Effective mass along ∇x from the ground state's density, in a face-centred cubic lattice with space group Fd3̄m

In the infinite continuum, H = −∇² + (∇²√ρ)/√ρ has ground state √ρ, where

ρ = 1 − 0.2 C₁ + 0.06 C₂
C₁ = sin(x + y) sin z + cos(x − y) cos z
C₂ = cos(3x + y + z) + cos(3x + y − z) + cos(3x − y + z) − cos(3x − y − z) + cyclic

For small k along ∇x the lowest band is φ|k|². Bound φ = m/m*, which is also a mean-field condensate's superfluid fraction at this density. “+ cyclic” adds the two images, under x → y → z → x, of all the terms before it in its sum.

Bounds are rounded outwards (lower ones down, upper ones up). Percentages come from the printed numbers.

For periodic u, the state √ρ exp(iκ(x + u)) has energy κ²J, where J = ⟨ρ|∇(x + u)|²⟩ is a mean over the cell. The best u is exact to order κ², so φ = min J. Subdividing the cell proves 0.2 ≤ ρ ≤ 1.8, so φ ≥ 0.2. By Cauchy–Schwarz, any conserved current also gives a lower bound. A uniform one gives φ ≥ 1/⟨1/ρ⟩ ≥ 0.94, and straight streamlines (Leggett) the mean of each line's harmonic mean, φ ≥ 0.94. At fixed x, ρ averages to 1, so no u(x) improves on φ ≤ 1.

Any u has a residual r = ∇·ρ∇(x + u), and correcting it would lower J by exactly ⟨r (−∇·ρ∇)⁻¹ r⟩. Replacing ρ there by its extremes puts the minimum between J − R/0.2 and J − R/1.8, where R = ⟨r (−∇²)⁻¹ r⟩. These 16 waves are needed, with −∇²f = tf:

wave | t | mean square
f₁ = cos(x + y) sin z − sin(x − y) cos z | 3 | 1/2
f₂ = sin(3x + y) cos z + cos(3x − y) sin z | 11 | 1/2
f₃ = sin(x + 3y) cos z − cos(x − 3y) sin z + cos(x + y) sin 3z + sin(x − y) cos 3z | 11 | 1
f₄ = cos 2x sin 2y + cos 2x sin 2z | 8 | 1/2
f₅ = sin 2x cos 2y cos 2z | 12 | 1/8
f₆ = sin 4x | 16 | 1/2
f₇ = sin 4y cos 2z + cos 2y sin 4z | 20 | 1/2
f₈ = sin 4x sin 2y sin 2z | 24 | 1/8
f₉ = cos 2x cos 4y sin 2z + cos 2x sin 2y cos 4z | 24 | 1/4
f₁₀ = sin 4x cos 4y + sin 4x cos 4z | 32 | 1/2
f₁₁ = cos 4x sin 4y cos 2z + cos 4x cos 2y sin 4z | 36 | 1/4
f₁₂ = sin 2x sin 4y sin 4z | 36 | 1/8
f₁₃ = cos 6x sin 2y + cos 6x sin 2z | 40 | 1/2
f₁₄ = cos 2x sin 6y + cos 2x sin 6z | 40 | 1/2
f₁₅ = sin 6x cos 2y cos 2z | 44 | 1/8
f₁₆ = sin 2x cos 6y cos 2z + sin 2x cos 2y cos 6z | 44 | 1/4

∇x·∇C₁ = f₁ and ∇x·∇C₂ = −6 f₂ − 2 f₃. So u = 0 has r = −0.2 f₁ − 0.36 f₂ − 0.12 f₃ and R = 0.2²×(1/2)/3 + 0.36²×(1/2)/11 + 0.12²×1/11 ≈ 0.01387, giving 0.930 ≤ φ ≤ 0.993, which gains nothing from below. Next vary u in f₁, f₂ and f₃.

−∇·(C₁∇f₁) = 2 f₄ − 3 f₅
−∇·(C₂∇f₁) = −2 f₅ − 4 f₆ + 6 f₇ − 8 f₈ + 8 f₉
−∇·(C₁∇f₂) = 4 f₄ + 5 f₅ + 6 f₆ + 8 f₈
−∇·(C₂∇f₂) = −4 f₄ + 12 f₅ − 24 f₈ + 12 f₉ + 16 f₁₀ + 18 f₁₁ + 20 f₁₃ + 22 f₁₅
−∇·(C₁∇f₃) = 4 f₄ + 10 f₅ + 7 f₇ − 8 f₉
−∇·(C₂∇f₃) = −24 f₈ + 12 f₉ + 16 f₁₀ + 18 f₁₁ − 36 f₁₂ + 20 f₁₄ + 22 f₁₆

With coefficients c₁, c₂ and c₃, J = 1 + 0.2 c₁ + 0.36 c₂ + 0.24 c₃ + 1.5 c₁² + 5.5 c₂² + 11 c₃². Near its minimum, u = −0.067 f₁ − 0.033 f₂ − 0.011 f₃ has J ≈ 0.98613 and
r = 0.001 f₁ + 0.003 f₂ + 0.001 f₃ − 0.06992 f₄ + 0.00092 f₅ − 0.05568 f₆ + 0.00872 f₇ − 0.14832 f₈ + 0.08144 f₉ + 0.04224 f₁₀ + 0.04752 f₁₁ − 0.02376 f₁₂ + 0.0396 f₁₃ + 0.0132 f₁₄ + 0.04356 f₁₅ + 0.01452 f₁₆.
Then R ≈ 0.000663 (its largest parts being 46% from f₄, 17% from f₈ and 15% from f₆), so 0.9828 ≤ φ ≤ 0.9858. The best u has the symmetry of ∇x·∇ρ, and all such waves up to a cutoff give:

symmetrized waves in u | J ≤ | φ ≥ | φ ≤ | width/(1 − φ) | time
4 with t ≤ 11 | 0.9859 | 0.9839 | 0.9857 | 12% | 0.9 ms
9 with t ≤ 20 | 0.9858 | 0.9842 | 0.9856 | 9.5% | 6 ms
20 with t ≤ 36 | 0.98542 | 0.98513 | 0.98539 | 1.8% | 1 ms
46 with t ≤ 68 | 0.985347 | 0.985325 | 0.985344 | 0.13% | 5 ms
102 with t ≤ 120 | 0.9853399 | 0.9853384 | 0.9853397 | 0.0089% | 2 ms
228 with t ≤ 211 | 0.98533939 | 0.98533931 | 0.98533938 | 0.00048% | 9 ms

So 1.01487875 ≤ m*/m ≤ 1.01487883. Second order in ρ − 1 gives 1 − 0.01387, which is provably too high, by about 5.4% of 1 − φ.

Changing the modulation gives:

ρ | second order | certified φ
1 − 0.1 C₁ + 0.03 C₂ | 0.9965 | [0.9964, 0.9965]
1 + 0.06 C₂ | 0.9928 | [0.9926, 0.9927]
1 − 0.2 C₁ | 0.9933 | [0.9932, 0.9933]